Where Temple's bound loses for ¹Σ⁺, ³Σ⁺ and ³Π in Li₂He⁶⁺ (line, R = 1 bohr)

Two electrons move in the continuum around fixed nuclei: Li(1), Li(2) and He lie on a line in that order, with spacing R, where R = 1. In atomic units Ĥ = h₁ + h₂ + 1/r₁₂, with h = −∇²/2 − 3/r_Li(1) − 3/r_Li(2) − 2/r_He. Energies omit the nuclear repulsion, 6/1 + 9/1 + 6/2 = 18. The point group is C∞v, of whose rotations about the z axis only multiples of 45° are used to sort the states. In each of the sectors ¹Σ⁺ (totally symmetric), ³Σ⁺ and ³Π (transforming like x), the levels are E₀ ≤ E₁ ≤ …, with each multiplet counted once. How is a trial function's residual spread over kinetic energy, and what does weighting it gain?

Bounds are rounded outwards (lower ones and ρ down, upper ones up), and gaps and percentages come from the printed numbers. Gaps, w and w·m are rounded up, and shares of ‖r‖² down.

Certified lower bounds on the levels of h include −9.784 (1σ), −7.874 (2σ), −5.700 (3σ), −4.784 (1π) and −3.394 (2π). Their sums bound the levels of Ĥ, as the repulsion is positive. Bazley's projection, 1/r₁₂ ≥ (Q r₁₂ Q)⁻¹ with Q spanned by the pairs of 43 orbitals, restores part of it:

sector | some low configurations without repulsion | Bazley's E₀ ≥ | Bazley's E₁ ≥
¹Σ⁺ | (1σ)² −19.568, 1σ 2σ −17.658, (2σ)² −15.748 | −18.120 | −16.164
³Σ⁺ | 1σ 2σ −17.658, 1σ 3σ −15.484, 2σ 3σ −13.574 | −16.757 | −14.670
³Π | 1σ 1π −14.568, 1σ 2π −13.178, 2σ 1π −12.658 | −13.696 | −12.496

For a normalized ψ of K symmetrized correlated Gaussians, λ = ⟨Ĥ⟩ is an upper bound and r = (Ĥ − λ)ψ is the residual. If λ < ρ ≤ E₁, then (Ĥ − E₀)(Ĥ − ρ) ≥ 0, which gives Temple's E₀ ≥ λ − ‖r‖²/(ρ − λ). Even with half its kinetic energy, h is certified to stay above −15. So with T the electrons' kinetic energy and any s > 0, Ĥ + c ≥ (T + s)/2 for c = 30 + s/2. Dividing the product by Ĥ + c discounts the residual's short wavelengths, and gives the weighted bound E₀ ≥ λ − μ(ρ + c)/(ρ − λ) for a certified μ ≥ 2⟨r|(T + s)⁻¹|r⟩. Both norms are rounded up far enough to cover the rounding of λ.

Both norms come from m(t) = ⟨r|exp(−tT)|r⟩, in which kinetic energies above about 1/t are damped: ‖r‖² = m(0), and μ must be at least 2∫exp(−st)m(t)dt over t > 0. That integrand is convex, so trapezoids overestimate it, and any μ ≥ Σ w·m will do. The weight w is exp(−st) times the lengths of the intervals beside t, with 2/s for the unbounded one. Each sector's first table has m for several bases, and that sum for the largest, all rounded up. Its second compares some smaller bases' gaps with their error, estimated by the height δ of their λ above the best one.

¹Σ⁺ has ρ = −16.164, s = 5 and c = 32.5:

t | m, K = 16 | m, K = 64 | m, K = 256 | w | w·m
0 | 20.0 | 4.87 | 0.611 | 1.00×10⁻⁶ | 6.11×10⁻⁷
1×10⁻⁶ | not computed | not computed | 0.0736 | 5.00×10⁻⁶ | 3.68×10⁻⁷
5×10⁻⁶ | not computed | not computed | 0.0263 | 1.90×10⁻⁵ | 5.00×10⁻⁷
2×10⁻⁵ | not computed | 1.26 | 0.0102 | 9.50×10⁻⁵ | 9.69×10⁻⁷
0.0001 | not computed | 0.406 | 0.00312 | 0.000480 | 1.50×10⁻⁶
0.0005 | 4.72 | 0.125 | 0.000906 | 0.00190 | 1.73×10⁻⁶
0.002 | 1.84 | 0.0424 | 0.000301 | 0.00941 | 2.84×10⁻⁶
0.01 | 0.487 | 0.0106 | 7.22×10⁻⁵ | 0.0457 | 3.30×10⁻⁶
0.05 | 0.0787 | 0.00145 | 8.90×10⁻⁶ | 0.148 | 1.32×10⁻⁶
0.2 | 0.00871 | 0.000124 | 1.05×10⁻⁶ | 0.203 | 2.14×10⁻⁷

The sum is at most 1.34×10⁻⁵. With μ = 1.34×10⁻⁵ and λ = −18.026410 the gap is 1.34×10⁻⁵·16.336/1.862410 ≤ 0.000118, against Temple's 0.611/1.862410 ≤ 0.329. So E₀ ∈ [−18.026528, −18.026410].

K | λ | δ | ‖r‖² | μ | Temple gap/δ | weighted gap/δ
1 | −16.497 | 1.53 | 45.0 | 1.81 | 88 | 58
2 | −17.207 | 0.819 | 46.9 | 1.38 | 55 | 26
4 | −17.694 | 0.332 | 40.6 | 0.569 | 80 | 18
8 | −17.914 | 0.112 | 28.6 | 0.208 | 146 | 17
16 | −17.993 | 0.0334 | 20.0 | 0.0722 | 327 | 19

³Σ⁺ has ρ = −14.67, s = 5 and c = 32.5:

t | m, K = 16 | m, K = 64 | m, K = 256 | w | w·m
0 | 21.1 | 4.23 | 0.624 | 1.00×10⁻⁶ | 6.24×10⁻⁷
1×10⁻⁶ | not computed | not computed | 0.0679 | 5.00×10⁻⁶ | 3.40×10⁻⁷
5×10⁻⁶ | not computed | not computed | 0.0229 | 1.90×10⁻⁵ | 4.36×10⁻⁷
2×10⁻⁵ | not computed | 0.747 | 0.00769 | 9.50×10⁻⁵ | 7.31×10⁻⁷
0.0001 | 10.4 | 0.250 | 0.00251 | 0.000480 | 1.21×10⁻⁶
0.0005 | 4.09 | 0.0838 | 0.000785 | 0.00190 | 1.50×10⁻⁶
0.002 | 1.25 | 0.0283 | 0.000286 | 0.00941 | 2.70×10⁻⁶
0.01 | 0.341 | 0.00701 | 6.83×10⁻⁵ | 0.0457 | 3.13×10⁻⁶
0.05 | 0.0637 | 0.00104 | 7.95×10⁻⁶ | 0.148 | 1.18×10⁻⁶
0.2 | 0.00681 | 0.000111 | 5.31×10⁻⁷ | 0.203 | 1.08×10⁻⁷

The sum is at most 1.20×10⁻⁵. With μ = 1.20×10⁻⁵ and λ = −16.729999 the gap is 1.20×10⁻⁵·17.83/2.059999 ≤ 0.000104, against Temple's 0.624/2.059999 ≤ 0.303. So E₀ ∈ [−16.730103, −16.729999].

K | λ | δ | ‖r‖² | μ | Temple gap/δ | weighted gap/δ
2 | −15.857 | 0.873 | 54.4 | 1.35 | 52 | 23
4 | −16.439 | 0.291 | 43.3 | 0.452 | 84 | 16
8 | −16.629 | 0.101 | 33.7 | 0.191 | 170 | 17
16 | −16.703 | 0.0270 | 21.1 | 0.0531 | 384 | 17
32 | −16.7258 | 0.00420 | 10.7 | 0.0102 | 1239 | 21

³Π has ρ = −12.496, s = 5 and c = 32.5 (its Gaussians also reach ³Φ, which Bazley's bound puts above −11.234):

t | m, K = 16 | m, K = 64 | m, K = 256 | w | w·m
0 | 9.45 | 2.49 | 0.422 | 2.00×10⁻⁵ | 8.44×10⁻⁶
2×10⁻⁵ | not computed | 0.658 | 0.0168 | 0.000100 | 1.68×10⁻⁶
0.0001 | not computed | 0.248 | 0.00717 | 0.000480 | 3.45×10⁻⁶
0.0005 | 1.79 | 0.0876 | 0.00322 | 0.00190 | 6.12×10⁻⁶
0.002 | 0.701 | 0.0314 | 0.00141 | 0.00941 | 1.33×10⁻⁵
0.01 | 0.258 | 0.00954 | 0.000452 | 0.0457 | 2.07×10⁻⁵
0.05 | 0.0483 | 0.00156 | 9.03×10⁻⁵ | 0.148 | 1.34×10⁻⁵
0.2 | 0.00564 | 0.000148 | 1.07×10⁻⁵ | 0.203 | 2.18×10⁻⁶

The sum is at most 6.93×10⁻⁵. With μ = 6.93×10⁻⁵ and λ = −13.67448 the gap is 6.93×10⁻⁵·20.004/1.17848 ≤ 0.00118, against Temple's 0.422/1.17848 ≤ 0.359. So E₀ ∈ [−13.67566, −13.67448].

K | λ | δ | ‖r‖² | μ | Temple gap/δ | weighted gap/δ
1 | −12.672 | 1.00 | 23.4 | 1.15 | 133 | 131
2 | −13.151 | 0.523 | 23.6 | 0.517 | 69 | 30
4 | −13.471 | 0.203 | 21.9 | 0.313 | 111 | 32
8 | −13.603 | 0.0715 | 15.7 | 0.115 | 198 | 29
16 | −13.656 | 0.0185 | 9.45 | 0.0350 | 440 | 33

At most 2.72 m(t) of ‖r‖² can lie at kinetic energies T < 1/t, so the rest lies higher. That share is shown for the largest basis, using a lower bound on its ‖r‖². The table also gives the factors by which the error and the two norms fall as K grows, and the enclosure's width relative to the ionization energy (the ion's ground energy, from a separate trial function, less this level's upper bound: −9.775 + 18.026 = 8.251 for ¹Σ⁺, −9.775 + 16.729 = 6.954 for ³Σ⁺, −9.775 + 13.674 = 3.899 for ³Π).

sector | share of ‖r‖² | K | δ falls by | μ by | ‖r‖² by | width | seconds for the largest basis
¹Σ⁺ | 1 − 2.72·0.0263/0.610 ≥ 88% at T > 200000 | 4 → 16 | 9.9 | 7.9 | 2.0 | 0.0014% | 47
³Σ⁺ | 1 − 2.72·0.0679/0.623 ≥ 70% at T > 1000000 | 8 → 32 | 24 | 19 | 3.1 | 0.0015% | 50
³Π | 1 − 2.72·0.0168/0.420 ≥ 89% at T > 50000 | 4 → 16 | 11 | 8.9 | 2.3 | 0.030% | 64